Four strictly correlated electrons in a dot of 12 squares

In the continuous plane, the density ρ is constant on unit squares, listed with their lowest corners: A (1,0) 0.25, B (2,0) 0.45, C (1,1) 0.15, D (2,1) 0.35, E (3,1) 0.5, F (1,2) 0.2, G (2,2) 0.2, H (3,2) 0.3, J (0,3) 0.35, K (1,3) 0.5, L (2,3) 0.55, M (3,3) 0.2. Pairs at distance d repel with w = 1/d. V is the least mean repulsion of any plan, a joint distribution of the 4 positions with density ρ.

Bounds on V are rounded outwards (lower ones down, upper ones up). Gaps come from the printed numbers.

With ∫rρ = (9.2, 9.2) and ∫r²ρ ≈ 51.567, the mean d² of a pair is at most (2/3)(51.567 − 169.28/4) ≈ 6.165, which would need a fixed centre of mass. As w is falling and convex in d², V ≥ 2.416.

A plan on cell centres becomes a continuous one, with the same distances, when all particles slide together across their cells. This one gives V ≤ 2.952:
probability | cells | d² | repulsion, rounded
0.1 | ADHK | 2, 8, 9, 2, 5, 5 | 0.7071 + 0.3536 + 0.3333 + 0.7071 + 0.4472 + 0.4472 = 2.9955
0.1 | ADKM | 2, 9, 13, 5, 5, 4 | 0.7071 + 0.3333 + 0.2774 + 0.4472 + 0.4472 + 0.5000 = 2.7122
0.05 | AEGK | 5, 5, 9, 2, 8, 2 | 0.4472 + 0.4472 + 0.3333 + 0.7071 + 0.3536 + 0.7071 = 2.9955
0.15 | BEFL | 2, 5, 9, 5, 5, 2 | 0.7071 + 0.4472 + 0.3333 + 0.4472 + 0.4472 + 0.7071 = 3.0891
0.05 | BEGK | 2, 4, 10, 2, 8, 2 | 0.7071 + 0.5000 + 0.3162 + 0.7071 + 0.3536 + 0.7071 = 3.2911
0.05 | BEJL | 2, 13, 9, 13, 5, 4 | 0.7071 + 0.2774 + 0.3333 + 0.2774 + 0.4472 + 0.5000 = 2.5424
0.05 | BEKL | 2, 10, 9, 8, 5, 1 | 0.7071 + 0.3162 + 0.3333 + 0.3536 + 0.4472 + 1.0000 = 3.1574
0.05 | BFHK | 5, 5, 10, 4, 1, 5 | 0.4472 + 0.4472 + 0.3162 + 0.5000 + 1.0000 + 0.4472 = 3.1578
0.1 | BGKM | 4, 10, 10, 2, 2, 4 | 0.5000 + 0.3162 + 0.3162 + 0.7071 + 0.7071 + 0.5000 = 3.0466
0.15 | CEJL | 4, 5, 5, 13, 5, 4 | 0.5000 + 0.4472 + 0.4472 + 0.2774 + 0.4472 + 0.5000 = 2.6190
0.15 | DHJL | 2, 8, 4, 10, 2, 4 | 0.7071 + 0.3536 + 0.5000 + 0.3162 + 0.7071 + 0.5000 = 3.0840

For a lower bound, take any plan and round each coordinate up or down at random, independently and without bias, to a mesh of spacing h. That adds a variance of h²/6 on average, so if w″ ≤ κ the repulsion rises by at most κh²/6 for each pair and axis, or 2κh² in all. Lowering 1/d to (3c² − d²)/(2c³) for d < c makes κ = 2/c³. Whatever the plan, each cell's weight goes equally to its corners, giving node occupations m. So for any potential u on the nodes, the rounded plan costs at least the mesh bound, Σmu + min(repulsion − Σu), minimized over all their configurations. For h = 1 and c = 2.4, with an optimal u rounded:
y = 0, x = 1, 2, 3: m = 0.0625, 0.175, 0.1125; u = 0, 0.143, 0.136
y = 1, x = 1, 2, 3, 4: m = 0.1, 0.3, 0.325, 0.125; u = 0.261, 0.453, 0.424, 0.206
y = 2, x = 1, 2, 3, 4: m = 0.0875, 0.225, 0.3375, 0.2; u = 0.441, 0.66, 0.619, 0.334
y = 3, x = 0, 1, 2, 3, 4: m = 0.0875, 0.2625, 0.3625, 0.3125, 0.125; u = 0.106, 0.439, 0.628, 0.576, 0.299
y = 4, x = 0, 1, 2, 3, 4: m = 0.0875, 0.2125, 0.2625, 0.1875, 0.05; u = 0.008, 0.251, 0.418, 0.357, 0.123
Rounded down, Σmu is 1.6350 and the minimum is 0.7988, with particles at (3, 1), (2, 2), (1, 3) and (4, 4).

Finer meshes, with upper bounds from sliding plans across cells of side h (the best of which stands for V in gap/V), give
h | nodes | c | mesh bound | 2κh², rounded up | V ≥ | V ≤ | gap/V | time
1 | 21 | 2.4 | 2.433 | 0.290 | 2.143 | 2.952 | 30% | 0.04 s
1/2 | 65 | 2 | 2.612 | 0.125 | 2.487 | 2.763 | 10% | 0.6 s
1/3 | 133 | 1.9 | 2.650 | 0.065 | 2.585 | 2.740 | 5.7% | 8 s

Averages over the finest plan (uncertified):
one electron in | the others' centre | nearest neighbour
A, around (1.5, 0.5) | (2.6, 2.7) | 2.0
B, around (2.5, 0.5) | (2.3, 2.9) | 1.8
C, around (1.5, 1.5) | (2.5, 2.6) | 1.8
D, around (2.5, 1.5) | (2.2, 2.6) | 1.8
E, around (3.5, 1.5) | (1.9, 2.5) | 1.8
F, around (1.5, 2.5) | (2.6, 2.1) | 1.7
G, around (2.5, 2.5) | (2.3, 2.3) | 1.7
H, around (3.5, 2.5) | (1.9, 2.3) | 1.7
J, around (0.5, 3.5) | (2.7, 2.1) | 2.0
K, around (1.5, 3.5) | (2.7, 1.8) | 1.8
L, around (2.5, 3.5) | (2.2, 2.0) | 1.8
M, around (3.5, 3.5) | (2.0, 1.9) | 1.8